Temple and Schur bounds for Ni₃Cr₂ as a ring of 5 with second-neighbour bonds

Sites 1, 2, 5 are Ni²⁺ (s = 1); sites 3, 4 are Cr³⁺ (s = 3/2). H = Σ J Sᵢ·Sⱼ over 10 bonds (model values, cm⁻¹):
J = 16 on 2–3, 4–5
J = 12 on 1–3, 1–4, 2–4, 2–5, 3–5
J = −10 on 1–5
J = 9 on 3–4
J = −8 on 1–2
Bound E(S), the lowest energy of total spin S, and find the ground state's spin.

Bounds are rounded outwards (lower ones down, upper ones up), and the squared elements w and the terms of Schur's sum are rounded up. Errors and differences come from the printed numbers.

With S(…) summing spins, H is H₀ = 12 S₂·S₅ − 10 S₁·S(2,5) + 9 S₃·S₄ + 12 S(1,2,5)·S(3,4) plus V = 2 S₁·S₂ + 4 S₂·S₃ + 4 S₄·S₅. If S(2,5), S(1,2,5) and S(3,4) have spins a, b and c, H₀ has Kambe's levels ε = 11 a(a+1) − 11 b(b+1) − 1.5 c(c+1) + 6 S(S+1) − 47.75. Piece by piece,
  2 S₂·S(1,3) ≥ −2×1×(5/2 + 1) = −7
  2 S₂·S₃ ≥ −2×1×(3/2 + 1) = −5
  4 S₄·S₅ ≥ −4×1×(3/2 + 1) = −10
Pairs in several pieces get their full J: 2×2 = 4 on 2–3. So V ≥ −7 − 5 − 10 = −22.

By Weyl, a sector's nth level is at least its nth ε − 22; ρ is this bound for n = 2. Its first Kambe state has ⟨H⟩ = η ≥ E, where each bond of V adds J × projection factors × the dot product of the groups it joins. V's squared elements w to other states follow from 6j symbols, and only nonzero ones are listed. Temple gives E ≥ η − Σw/(ρ − η) if η < ρ. The Schur complement gives E ≥ L if L < ρ and Σ w/(ε − 22 − L) ≤ η − L.

S = 0, 7 multiplets: (a, b, c) = (2, 3, 3) at ε = −131.75, (1, 2, 2) at −100.75, (0, 1, 1) at −72.75, (2, 2, 2) at −56.75, …
  η = −131.75 + 2×(1/2)×2 + 4×(1/3)×(1/2)×(−12) + 4×(1/2)×(1/3)×(−12) = −145.75, and ρ = −122.75.
  To (1, 2, 2) at −100.75: w = (4 + 4)²×21/40 = 33.6
  Temple: E ≥ −145.75 − 33.6/23 ≥ −147.211.
  Schur: L = −147.129 works, as 33.6/24.379 ≤ 1.3783 ≤ 1.379.

S = 1, 18 multiplets: (a, b, c) = (2, 3, 3) at ε = −119.75, (2, 3, 2) at −110.75, (1, 2, 3) at −97.75, (1, 2, 2) at −88.75, …
  η = −119.75 + 2×(1/2)×2 + 4×(1/3)×(1/2)×(−11) + 4×(1/2)×(1/3)×(−11) = −1589/12, between −132.4167 and −132.4166, and ρ = −132.75.
  To (1, 2, 2) at −88.75: w = (4 + 4)²×7/15 < 29.87
  To (2, 2, 3) at −53.75: w = (4 + 4)²×1/18 < 3.556
  Temple fails, as η ≥ ρ.
  Schur: L = −133.776 works, as 29.87/23.026 + 3.556/58.026 ≤ 1.2973 + 0.0613 = 1.3586 ≤ 1.3593.

Diagonalization certifies −146.59772 ≤ E(0) ≤ −146.59771. Errors from that upper end, relative to η − E ≈ −145.75 + 146.59771 = 0.84771, with Schur and Ritz keeping the lowest Kambe states exactly:
  Weyl: ≥ −153.75 (844%)
  Temple: ≥ −147.211 (72%)
  1 state: ≥ −147.129 (63%), ≤ −145.75 (100%)
  2 states: ≥ −146.609 (1.3%), ≤ −146.573 (2.9%)
  3 states: ≥ −146.59786 (0.018%), ≤ −146.5965 (0.14%)
Second-order perturbation theory, −145.75 − 33.6/31 ≈ −146.834, is too low by 28% of η − E.

For other spins Weyl gives E(2) ≥ −117.75 from (2, 3, 3), E(3) ≥ −81.75 from (2, 3, 3), E(4) ≥ −33.75 from (2, 3, 3), and no less for the rest. So S = 0 is lowest, by between −133.776 + 146.59771 = 12.82171 and −132.4166 + 146.59772 = 14.18112 cm⁻¹.